A Landau-level droplet of ten bosons at L = 24 with contact repulsion: bounds from smaller clusters

Ten bosons in the plane are restricted to one Landau level, with orbitals of angular momentum 0, 1, 2, … and total angular momentum L = 24, which leaves 1,204 states. A pair of relative angular momentum m (even) has the energy V_m = 1 at m = 0 and 0 beyond. Bound the least interaction energy E.

Bounds are rounded outwards (lower ones down, upper ones up), the certificate's constant down, and the first term of each S(x) up. Gaps come from the printed numbers.

The energy is Σ V_m n_m, where n_m ≥ 0 is the mean number of pairs with that m, so conditions on the n_m bound it from below. The m of the 45 pairs sum to 10/2 times the part of L that isn't in the centre of mass, so Σ m n_m ≤ 10·24/2 = 120, a mean m ≤ 8/3. That allows n₂ = 45, so it gives only E ≥ 0.

The guiding-centre structure factor at wave number √x is a mean square. Averaged over directions, that says S(x) = 5 exp(x/2) + Σ n_m L_m(x) ≥ 0, with Laguerre's L_m. With the first term rounded up, that optimum has S(1.5) ≈ 10.59 + 45·(−0.875) ≈ −28.8. Imposing it at 19 points up to x = 5 gives 7.94, at n₀ ≈ 7.94, n₂ ≈ 26.76, n₆ ≈ 7.96 and n₈ ≈ 2.34 (rounded afterwards). The rounded certificate is V_m ≥ 0.5218 − 0.0925 m + 0.415 L_m(1.2) + 0.0625 L_m(1.5) for m = 0, 2, …, 24, so E ≥ 45·0.5218 − 0.0925·120 − 0.415·9.12 − 0.0625·10.59 ≥ 7.93. The unrounded certificate, which isn't printed, proves the stronger 7.94.

Clusters give another bound. Let e_k(M) be the least energy of k particles with angular momentum M. Any k of the ten have the same energy per pair as the whole, and a mean internal M ≤ 24(k − 1)/9, so the lower convex hull of e_k over all M ≤ 24 bounds that energy. Only M near the mean are listed, but the hull also takes in the others, bounded by diagonalization or by the hull for k − 1.
k = 3, mean M ≤ 16/3: for M = 1 to 10, e₃ ≥ 3, 1.5, 0.75, 0.75, 0.75, 0, 0, 0, 0, 0. The one internal state at M = 3 has (3 V₀ + 9 V₂)/4. The hull rests on M = 3 and 6, so E ≥ (45/3)·[(2/9)·0.75 + (7/9)·0] ≥ 2.50.
k = 4, mean M ≤ 8: for M = 3 to 13, e₄ ≥ 3, 2, 1.9999, 1.3818, 1.3749, 0.6635, 0.6635, 0.6635, 0.6635, 0, 0. The hull rests on M = 8, so E ≥ (45/6)·0.6635 ≥ 4.97.
k = 5, mean M ≤ 32/3: for M = 6 to 15, e₅ ≥ 3.7499, 3.547, 2.3764, 2.2579, 1.8005, 1.8005, 1.2296, 1.2296, 1.2296, 0.6294. The hull rests on M = 10 and 12, so E ≥ (45/10)·[(2/3)·1.8005 + (1/3)·1.2296] ≥ 7.24.
k = 6, mean M ≤ 40/3: for M = 9 to 18, e₆ ≥ 4.5863, 3.87, 3.8344, 3.1281, 3.1281, 2.6938, 2.1429, 2.1429, 2.1429, 1.7095. The hull rests on M = 12 and 15, so E ≥ (45/15)·[(5/9)·3.1281 + (4/9)·2.1429] ≥ 8.07.
k = 7, mean M ≤ 16: for M = 11 to 21, e₇ ≥ 6.4215, 5.7553, 5.7553, 4.9103, 4.4471, 4.4471, 3.9812, 3.4194, 3.4194, 2.9656, 2.9656. The hull rests on M = 15 and 18, so E ≥ (45/21)·[(2/3)·4.4471 + (1/3)·3.4194] ≥ 8.79.
k = 8, mean M ≤ 56/3: for M = 14 to 23, e₈ ≥ 7.9276, 7.673, 7.0568, 6.7422, 5.9678, 5.9678, 5.3712, 5.0339, 4.9419, 4.5305. The hull rests on M = 18 and 24, so E ≥ (45/28)·[(8/9)·5.9678 + (1/9)·4.0475] ≥ 9.24.

From above, the best single configuration, in the orbitals 0⁴ 4⁶ (exponents are occupations), has n₀, n₂, …, n₁₄ ≈ 13.10, 20.34, 5.11, 2.34, 4.10, 0, 0, 0 and, from all its unrounded n_m, E ≤ 13.11. Diagonalization gives 9.96, 21.75, 4.08, 6.96, 2.04, 0.16, 0.04, 0.0007 and E ≤ 9.97.
bound | largest matrix | E ≥ | gap/9.97 | time
pairs | 1 | 0.00 | 100% | –
pairs and S(x) | 1 | 7.94 | 20% | 3 ms
k = 3 | 14 | 2.50 | 75% | 6 ms
k = 4 | 39 | 4.97 | 50% | 8 ms
k = 5 | 101 | 7.24 | 27% | 10 ms
k = 6 | 331 | 8.07 | 19% | 50 ms
k = 7 | 733 | 8.79 | 12% | 0.3 s
k = 8 | 919 | 9.24 | 7.3% | 0.6 s

For L = 21 to 26, the best of these methods, rerun at each L, put E in [10.90, 11.58], [10.29, 11.33], [9.67, 10.61], [9.24, 9.97], [8.84, 9.97], [8.44, 9.49].